An acceptor in a spherical valence band

The Luttinger parameters are γ₁ = 1 and γ₂ = γ₃ = 0.4. With spin-3/2 matrices J, in effective atomic units, H = p² − 0.4(p·J)² − 1/r. Enclose E, the second level with total angular momentum F = 3/2 and odd parity, in the 3D continuum.

Bounds are rounded outwards (lower ones down, upper ones up), and each ε up to which W ≥ 0 is proved is rounded down. Gaps and percentages come from the printed numbers.

The bands' inverse masses are 0.2 and 1.8. The kinetic energy is ½p·Gp for a 12×12 matrix G, whose symmetric choice has eigenvalues −0.6 (×4), 1.4 (×6) and 3 (×2). The momenta commute, so 0.8iε_abc J_c can be added to G_ab for free, which makes them 0.2 (×10) and 5 (×2).

The kinetic energy is at least 0.1p², and the sector's second Coulomb level has n = 3, so E ≥ −1/(2·0.2·3²) ≥ −0.2778.

To prove E ≥ ε, show that H − ε has at most one negative eigenvalue. For a share t of the kinetic energy, write H − ε = [t(p² + λ²)/2 − 1/r] + W. The bracket is diagonal in the Sturmians, which are Coulomb functions with the common exponent λ and ⟨1/r⟩ = 1. Its entries are tλn − 1, with n = radial nodes + ℓ + 1, so only the first few are negative. W is a sum of squares ‖Xψ‖². Projecting each Xψ on a few Sturmians can only lower it, and leaves a finite matrix (Bazley–Fox).

Take t = 0.19, λ = 1.7 and ε = −0.2746, so that W = ½p·(G − 0.19)p + 0.00005. Drop the last term, which is positive. Let c₁ to c₈ be ψ's coefficients on (nℓ) = 2p, 3p, 4p, 4f, 5p, 5f, 6p, 6f. The bracket is nonnegative on all others, and on these it gives
  −0.354c₁² − 0.031c₂² + 0.292c₃² + 0.292c₄² + 0.615c₅² + 0.615c₆² + 0.938c₇² + 0.938c₈².
Projected on n ≤ 5, the term in p·(G − t)p adds
  0.2839(c₁ + 0.4555c₂ − 0.1127c₃ + 3.966c₄ − 0.1992c₅ + 1.753c₆ − 0.1054c₇ + 0.7437c₈)²
  + 0.3291(c₂ + 0.4469c₃ − 0.2753c₄ − 0.4374c₅ + 3.849c₆ − 0.2315c₇ + (8√210/71)c₈)²
  + 0.3063(c₃ − 0.6161c₄ + (2√2/129)c₅ − 0.02026c₆ − 0.5179c₇ + 3.654c₈)²
  + 0.3201(c₄ + 0.3342c₆ − 0.009106c₈)²
  + 0.01568(c₅ − 0.9242c₆ + (2√7/7)c₇ − 1.961c₈)²
  + 0.3425(c₆ + (√2/3)c₈)²
  + 0.004250(c₇)²
  + 0.2648(c₈)².
The sum has the diagonal −0.0701, 0.357, 0.668, 5.22, 0.705, 6.75, 1.05, 6.46. Eliminating c₈ down to c₁ gives the pivots 6.46, 0.967, 5.70, 0.639, 4.69, 0.365, 0.025, −0.324. With only one negative pivot, E ≥ −0.2746.

Now every square is projected on n ≤ N + 1. The upper bound is Rayleigh–Ritz's on n ≤ N, with its own λ, and both are checked in interval arithmetic.
N | functions | λ | t | lower | upper | gap/binding | seconds, given λ
3 | 2 | 1.6 | 0.198 | −0.262 | −0.15 | 0.43 | 0.1
4 | 4 | 1.6 | 0.198 | −0.2609 | −0.177 | 0.32 | 0.2
6 | 8 | 1.6 | 0.198 | −0.25886 | −0.2524 | 0.025 | 0.2
8 | 12 | 1.6 | 0.198 | −0.25852 | −0.2573 | 0.0047 | 0.2
11 | 18 | 1.6 | 0.198 | −0.258402 | −0.258283 | 4.6e-4 | 0.2
15 | 26 | 1.6 | 0.198 | −0.258375 | −0.258354 | 8.1e-5 | 0.2
21 | 38 | 1.6 | 0.198 | −0.2583671 | −0.2583634 | 1.4e-5 | 0.2
29 | 54 | 1.6 | 0.198 | −0.25836521 | −0.25836455 | 2.6e-6 | 0.3
41 | 78 | 1.6 | 0.198 | −0.25836478 | −0.25836465 | 5.0e-7 | 0.4
The binding energy obeys 0.25836465 ≤ −E ≤ 0.25836478, and relative gaps use its lower end. The earlier lower bounds fall short of the best upper one by 7.5% (heaviest mass) and 6.3% (the worked projection).

At N = 21 and λ = 1.6, a small t leaves more Sturmians with tλn < 1, and a large t makes W ≥ 0 fail sooner:
t | 1/(tλ) | W ≥ 0 is proved up to ε = | lower
0.02 | 31.3 | −0.0256 | none found
0.05 | 12.5 | −0.0640 | −0.258413
0.1 | 6.25 | −0.1280 | −0.258389
0.19 | 3.29 | −0.2432 | −0.2583684
0.198 | 3.16 | −0.2535 | −0.2583671

The best Ritz function's moments (uncertified) are ⟨1/r⟩ ≈ 0.517, ⟨r⟩ ≈ 2.71 and ⟨p²⟩ ≈ 2.56. The weights of ℓ = 1 and 3 are 0.9352 and 0.0648.

Other levels, bounded the same way:
sector | level | lower | upper | level − E ≥ | ≤
F = 3/2, even | 1 | −1.29016 | −1.29009 | −1.03180 | −1.03172
F = 5/2, odd | 1 | −0.32865 | −0.32864 | −0.07029 | −0.07027
F = 5/2, even | 1 | −0.24963 | −0.24961 | 0.00873 | 0.00876
F = 3/2, odd | 1 | −0.57118 | −0.57116 | −0.31282 | −0.31279

Varying a factor on γ₂ and γ₃:
factor | binding at least | at most
0.3 | 0.07073 | 0.07074
0.6 | 0.10138 | 0.10139
0.9 | 0.18543 | 0.18545
1 | 0.25836 | 0.25837